Barta's bound for the Heisenberg model on a 9-site fragment of the body-centred cubic lattice

For 9 spins 1/2, H = Σ Sᵢ·Sⱼ over 13 bonds: 1–4, 2–4, 2–5, 3–4, 3–5, 3–6, 4–7, 4–8, 5–7, 5–8, 6–8, 7–9, 8–9. Bound the lowest energy E with total Sᶻ = 1/2, and the step from E to the lowest energy with Sᶻ = 3/2.

Bounds are rounded outwards (lower ones down, upper ones up) unless marked “about”. Errors and the step's range come from the printed bounds.

Rotating the sublattice {4,5,6,9} by π about z (Marshall) makes every exchange element −1/2, so E ≥ min Hψ/ψ for any ψ > 0 on the 126 configurations with 4 spins down. By Lieb–Mattis the ground state has spin (5 − 4)/2 = 1/2, so E is its energy. If a counts antiparallel bonds, ψ = 1 has Hψ/ψ = 3.25 − a. As a is at most 13 and averages 13×2×4×5/(9×8) = 65/9, −9.75 ≤ E ≤ −3.972.

Take ψ = tᵃ with t = 1.25. Exchanging an antiparallel bond's spins adds −½t^(the change in a) to the diagonal energy. The worst configuration at each a:
a | configurations | down spins of the worst | Hψ/ψ
13 | 1 | {4,5,6,9} | −3.25 − ½(2t⁻³ + 4t⁻⁴ + 3t⁻⁵ + 3t⁻⁶ + t⁻⁷) ≥ −5.571
12 | 1 | {2,3,7,8} | −2.75 − ½(3t⁻³ + 5t⁻⁴ + 3t⁻⁵ + t⁻⁶) ≥ −5.165
11 | 1 | {1,3,7,8} | −2.25 − ½(t⁻² + 4t⁻³ + 5t⁻⁴ + t⁻⁵) ≥ −4.782
10 | 6 | {4,5,6,7} | −1.75 − ½(t³ + 4t⁻² + 4t⁻³ + t⁻⁴) ≥ −5.236
9 | 10 | {3,4,7,8} | −1.25 − ½(t³ + t² + 4t⁻¹ + 3t⁻²) ≥ −5.568
8 | 28 | {2,4,6,7} | −0.75 − ½(t² + 3t + 3 + t⁻¹) ≥ −5.307
7 | 37 | {2,3,4,7} | −0.25 − ½(t⁵ + t² + 2t + 1 + 2t⁻¹) ≥ −5.108
6 | 31 | {1,3,4,7} | 0.25 − ½(t⁵ + t³ + 4t) ≥ −4.753
5 | 11 | {1,6,8,9} | 0.75 − ½(t⁴ + 3t³ + t²) ≥ −4.182
So E ≥ −5.571. Raising t worsens the row a = 9, and lowering it a = 13. Numerically, those values of a hold 15% and 28% of the true state's weight.

For comparison, H is the sum of the stars of 2, 4 and 5 bonds around {4,5,6,9}, with the minima −(2 + 2)/4, −(4 + 2)/4 and −(5 + 2)/4, so E ≥ −2×1 − 1.5 − 1.75 = −5.25.

The eigenvector certifies −4.90057 ≤ E ≤ −4.90056. Barta's and Rayleigh's bounds, each optimized, with parameters counted after symmetry and errors relative to that upper end:
  tᵃ (1 parameter): −5.569 (14%) and −4.700 (4.1%)
  a factor per bond and site (15 parameters): −5.142 (4.9%) and −4.875 (0.52%)
  + pairs at distance 2 (23 parameters): −5.028 (2.6%) and −4.8907 (0.20%)
  + all pairs (23 parameters): −5.028 (2.6%) and −4.8907 (0.20%)
Rayleigh's best t is about 1.324, and at its unrounded value Barta's bound is about −5.9.

With 3 spins down, such functions give [−4.322, −4.1714]. So by them alone the step lies between −4.322 + 4.8907 = 0.5687 and −4.1714 + 5.028 = 0.8566. That sector's eigenvector certifies [−4.17963, −4.17962], and the two eigenvectors narrow the difference to [0.72093, 0.72095].